Handy–Bessis bounds for a superconducting island with Josephson energy −30 cos φ + 0.4 cos 3φ

A superconducting island has H = 4n² + V in units of its charging energy e²/2C, with V = −30 cos φ + 0.4 cos 3φ. The phase φ has period 2π, and n = −i d/dφ counts Cooper pairs, with no cut-off. V has a local minimum of −29.6 at φ = 0; a local maximum of 29.6 at φ = π. Bound the lowest level, E₀.

Bounds, including derived ones, are rounded outwards (lower ones down, upper ones up). Widths come from the printed numbers.

The lowest state has no node, so cₜ = ∫ψ cos tφ dφ are the moments of a positive measure. For a test function h, (H − E)h = R with
  R = −4h″ + (−30 cos φ + 0.4 cos 3φ − E)h.
At E = E₀, ∫Rψ dφ = 0. Taking h = cos tφ gives
  0.2cₜ₊₃ − 15cₜ₊₁ + [4t² − E]cₜ − 15cₜ₋₁ + 0.2cₜ₋₃ = 0
With c₀ = 1, in terms of E, c₁ and c₂,
  c₃ = 2.5E + 75c₁
  c₄ = 75 − 20c₁ + 5Ec₁ + 74c₂
  c₅ = 187.5E + 5699c₁ − 80c₂ + 5Ec₂
  c₆ = 5624 − 450E + 12.5E² − 15000c₁ + 750Ec₁ + 5625c₂
  c₇ = −24000 + 14625E + 439449c₁ − 1700Ec₁ + 25E²c₁ − 29680c₂ + 745Ec₂

Their Toeplitz matrix must be positive. Where that fails, some h has R > 0, which the integral above forbids at E₀. At E = −23,
  h = 6.2 + 6 cos φ + 3 cos 2φ + cos 3φ
  h″ = −6 cos φ − 12 cos 2φ − 9 cos 3φ
  R = 52.8 − 68.4 cos φ + 13.2 cos 2φ + 16.48 cos 3φ − 13.8 cos 4φ + 0.6 cos 5φ + 0.2 cos 6φ
R is positive, with minimum 1.1 at φ = 0. As h > 0 too, the local energy E + R/h exceeds E, and E₀ > −23 (Barta).
At E = −22.404,
  h = 545.2 + 810 cos φ + 348 cos 2φ + 89 cos 3φ + 14 cos 4φ + cos 5φ
  h″ = −810 cos φ − 1392 cos 2φ − 801 cos 3φ − 224 cos 4φ − 25 cos 5φ
  R = 82.4608 − 116.36 cos φ + 41.792 cos 2φ − 13.964 cos 3φ + 21.656 cos 4φ − 17.996 cos 5φ + 2.8 cos 6φ + 2.8 cos 7φ + 0.2 cos 8φ
R is positive, with minimum 1.3 at φ ≈ ±0.376. Also h > 0, so E₀ > −22.404.
At E = −22,
  h = −1.65 − 7 cos φ − cos 2φ − cos 3φ
  h″ = 7 cos φ + 4 cos 2φ + 9 cos 3φ
  R = 68.5 − 117.7 cos φ + 80.6 cos 2φ − 43.66 cos 3φ + 13.6 cos 4φ − 0.2 cos 5φ − 0.2 cos 6φ
R is positive, with minimum 0.26 at φ ≈ ±0.415. Here h changes sign at φ ≈ ±1.74. Kept only where h < 0, so that hR < 0, the test function is a trial state of energy below E, so E₀ < −22.
At E = −22.392,
  h = −540.5 − 813 cos φ − 347 cos 2φ − 89 cos 3φ − 14 cos 4φ − cos 5φ
  h″ = 813 cos φ + 1388 cos 2φ + 801 cos 3φ + 224 cos 4φ + 25 cos 5φ
  R = 74.324 − 108.896 cos φ + 45.176 cos 2φ + 1.912 cos 3φ − 22.088 cos 4φ + 18.208 cos 5φ − 2.8 cos 6φ − 2.8 cos 7φ − 0.2 cos 8φ
R is positive, with minimum 2.2 at φ ≈ ±0.679. Here h changes sign at φ ≈ ±2.83, so E₀ < −22.392.
The table has the best bounds found as more moments are used, each with an exactly checked h. Diagonalization guides the search for E. The interval's width is relative to the first excitation energy, E₁ − E₀ ≈ 14.1.

moments up to | largest parity block | E₀ | width | seconds
harmonic 4 | 3 | [−27.7, 0.2] | 2.0 | 0.03
harmonic 6 | 4 | [−22.79, −22.08] | 0.050 | 0.03
harmonic 8 | 5 | [−22.3999, −22.3954] | 3.2×10⁻⁴ | 0.03
harmonic 10 | 6 | [−22.39783, −22.39763] | 1.4×10⁻⁵ | 0.04
harmonic 12 | 7 | [−22.3977363, −22.3977351] | 8.5×10⁻⁸ | 0.05

Let E* be the lowest level for V = −15 cos φ + 0.4 cos 3φ. With test functions h,
  R = −4h″ + (−15 cos φ + 0.4 cos 3φ − E)h
  0.2cₜ₊₃ − 7.5cₜ₊₁ + [4t² − E]cₜ − 7.5cₜ₋₁ + 0.2cₜ₋₃ = 0
  c₃ = 2.5E + 37.5c₁
  c₄ = 37.5 − 20c₁ + 5Ec₁ + 36.5c₂
  c₅ = 93.75E + 1442.75c₁ − 80c₂ + 5Ec₂
At E = −9.76,
  h = 17.8 + 22.5 cos φ + 6.7 cos 2φ + cos 3φ
  h″ = −22.5 cos φ − 26.8 cos 2φ − 9 cos 3φ
  R = 5.178 − 6.31 cos φ + 0.842 cos 2φ + 2.63 cos 3φ − 3 cos 4φ + 1.34 cos 5φ + 0.2 cos 6φ
R is positive, with minimum 0.25 at φ ≈ ±0.470. Also h > 0, so E* > −9.76.
At E = −9.69,
  h = −16.7 − 22.3 cos φ − 6.4 cos 2φ − cos 3φ
  h″ = 22.3 cos φ + 25.6 cos 2φ + 9 cos 3φ
  R = 5.227 − 8.067 cos φ + 5.874 cos 2φ − 4.37 cos 3φ + 3.04 cos 4φ − 1.28 cos 5φ − 0.2 cos 6φ
R is positive, with minimum 0.20 at φ ≈ ±0.969. Here h changes sign at φ ≈ ±2.88, so E* < −9.69.
Moments up to harmonic 12 put E* in [−9.7210149, −9.7210141], and E* − E₀ in [12.6767202, 12.6767222].